Exactly solvable pieces for the spin-1/2 Heisenberg model on the ruby lattice, J = (1/3, 1)

Spins 1/2 sit on the infinite ruby lattice (3.4.6.4). Its 2D cell has six sites (A1 to A6), and A4(0,1) is A4 shifted by (0,1) cells. Each cell's twelve bonds form two symmetry classes:
class 1, J₁ = 1/3: A1–A3, A1–A6, A2–A4, A2–A5, A3–A6, A4–A5 (making triangles)
class 2, J₂ = 1: A1–A2, A1–A4(0,1), A2–A3(−1,0), A3–A5(0,1), A4–A6(−1,0), A5–A6 (making hexagons)
H = Σ J Sᵢ·Sⱼ counts each bond once, with ħ = 1. Bound the ground-state energy per site, e.

Decimal bounds are rounded outwards (lower ones down, upper ones up). Gaps and percentages come from the printed numbers.

Let cₖ be the mean of ⟨S·S⟩ over class k. The classes have 1 and 1 bonds per site, so e = (1/3)c₁ + c₂. An operator inequality on a small piece, averaged over its symmetry copies, constrains c₁ and c₂ in any state. Minimizing e under such constraints gives a lower bound. A piece's sites are numbered as listed, and a sum of spins shares its letter with its quantum number.

Single bonds allow −3/4 ≤ c₁, c₂ ≤ 1/4, so e ≥ −1, with the optimum c = (−3/4, −3/4).

Stars.
(a) On the two-arm star {A1, A2, A4(0,1)}, K = S₂+S₃ and T = S₁+K give S₁·K = (1/2)T(T+1) − (1/2)K(K+1) − 3/8, with minimum −1 at (K, T) = (1, 1/2) (next 0 at (0, 1/2), then 1/2 at (1, 3/2)). Its two bonds of class 2 give 2c₂ ≥ −1, which the last optimum's −3/2 violates.
(b) On the three-arm star {A1, A2, A3, A4(0,1)}, K = S₂+S₃+S₄ and T = S₁+K give S₁·K = (1/2)T(T+1) − (1/2)K(K+1) − 3/8, with minimum −5/4 at (K, T) = (3/2, 1) (next −3/4 at (1/2, 0), then 1/4 at (1/2, 1)). Its bonds 1–3 (class 1) and 1–2, 1–4 (class 2) give c₁ + 2c₂ ≥ −5/4, which the last optimum's −9/4 violates.
By (a) and (b), e = (1/6)(2c₂) + (1/3)(c₁ + 2c₂) ≥ −1/6 − 5/12 = −7/12, now at c = (−1/4, −1/2).

Simplices.
(c) On the triangle {A1, A3, A6}, T = S₁+S₂+S₃ gives S₁·S₂ + S₁·S₃ + S₂·S₃ = (1/2)T(T+1) − 9/8, with minimum −3/4 at T = 1/2 (next 3/4 at 3/2). Its three bonds of class 1 give 3c₁ ≥ −3/4, which the last optimum's −3/4 just meets.
They gain nothing, as c = (−1/4, −1/2) still satisfies the one inequality kept for these pieces.

Complete multipartite pieces.
(d) On the square {A1, A5, A2, A6} (opposite corners first), K = S₁+S₂, L = S₃+S₄ and T = K+L give K·L = (1/2)T(T+1) − (1/2)L(L+1) − (1/2)K(K+1), with minimum −2 at (K, L, T) = (1, 1, 0) (next −1 at (1, 1, 1)). Its bonds 1–4, 2–3 (class 1) and 1–3, 2–4 (class 2) give 2c₁ + 2c₂ ≥ −2, which the last optimum's −3/2 satisfies.
They gain nothing, as c = (−1/4, −1/2) still satisfies the one inequality kept for these pieces.

Pieces with weighted inner bonds.
(e) On the 5-site piece {A1, A2, A4(0,1), A3, A6}, K = S₄+S₅, L = S₂+S₃+K and T = S₁+L give 2S₁·L + S₄·S₅ = T(T+1) − L(L+1) + (1/2)K(K+1) − 3/2, with minimum −11/4 at (K, L, T) = (0, 1, 1/2) and (1, 2, 3/2) (next −7/4 at (1, 1, 1/2)). Its bonds 1–4, 1–5, 4–5 (class 1) and 1–2, 1–3 (class 2), counted with their weights, give 5c₁ + 4c₂ ≥ −11/4, which the last optimum's −13/4 violates.
By (a) and (e), e = (11/30)(2c₂) + (1/15)(5c₁ + 4c₂) ≥ −11/30 − 11/60 = −11/20, now at c = (−3/20, −1/2).

Trial states give upper bounds.
Point the spins in a plane, with A1 at 0°, A2 at 180°, A3 at 120°, A4 at 300°, A5 at 60°, A6 at 240°, and turn them by 120° and 240° per cell along the two axes. Then c₁ = (1/4)cos 120° and c₂ = (1/4)cos 180°, so e ≤ −7/24 < −0.2916.
Put A2 and A6 down and A1, A3, A4 and A5 up, reversing with each step along the second axis. Then 4 of 6 and 6 of 6 bonds are antiparallel, so c = (−1/12, −1/4) and e ≤ −5/18 < −0.2777.
On each antiparallel bond of class 2, with i up and j down, now apply exp(−2iθ SˣᵢSʸⱼ), and write s = sin θ, u = cos θ. These gates commute, and a partner of spin S shortens a site's mean spin by u^(2S). Summing 2S over a site's partners gives m = 2. With g = uᵐ⁻¹, a gated bond's ⟨S·S⟩ is multiplied by gᵢgⱼ + s(gᵢ + gⱼ), and any other's by u^(2S) for each partner that its ends don't share:
  c₁ = −(1/12)u⁴
  c₂ = −(1/4)u² − (1/2)su
At s = 0.5, c ≈ (−0.046875, −0.4040) and e ≤ −0.4196.
Or isolate the bonds {A1, A2}, {A3, A5(0,1)} and {A4, A6(−1,0)}, repeated in every cell. Rotation-averaged ground states make all other bonds vanish. So e ≤ (−3 × 3/4)/6 = −3/8 = −0.375.

Each row keeps the pieces above it, except in the last column. Gaps run from the exact fractions above to the −0.4196 of the gated state, relative to its magnitude.
pieces added | inequalities kept for these pieces (the strongest for each left side) | e ≥ | gap | e ≥ from these and single bonds
single bonds | 4 | −1.0000 | 138% | −1.0000
stars | 5 | −0.5834 | 39% | −0.5834
simplices | 1 | −0.5834 | 39% | −0.8334
complete multipartite pieces | 1 | −0.5834 | 39% | −0.8334
pieces with weighted inner bonds | 5 | −0.5500 | 31% | −0.7334
The last column also rests on:
  for simplices, e = c₂ + (1/9)(3c₁) ≥ −3/4 − 1/12 = −5/6
  for complete multipartite pieces, e = (2/3)c₂ + (1/6)(2c₁ + 2c₂) ≥ −1/2 − 1/3 = −5/6
  for pieces with weighted inner bonds, e = (11/15)c₂ + (1/15)(5c₁ + 4c₂) ≥ −11/20 − 11/60 = −11/15
Of the inequalities kept in all rows together, seven aren't printed above, as no bound in the table needs them.

So −0.5500 ≤ e ≤ −0.4196. The gated state leaves slack 0.1920 in (a) and 0.8996 in (e). Multiplied by 11/30 and 1/15, that is 54% and 46% of the gap of 0.1304. With e ≤ −0.4196, the inequalities above force −0.250 ≤ c₁ ≤ 0.242; −0.500 ≤ c₂ ≤ −0.336. Separable pairs have c₂ ≥ −1/4, so there are entangled bonds in class 2.

Varying J₁ alone needs no new inequality. The bound is then a broken line:
J₁ | optimal c | e ≥
0 to 5/4 | (−3/20, −1/2) | −1/2 − (3/20)J₁
5/4 to 2 | (−1/4, −3/8) | −3/8 − (1/4)J₁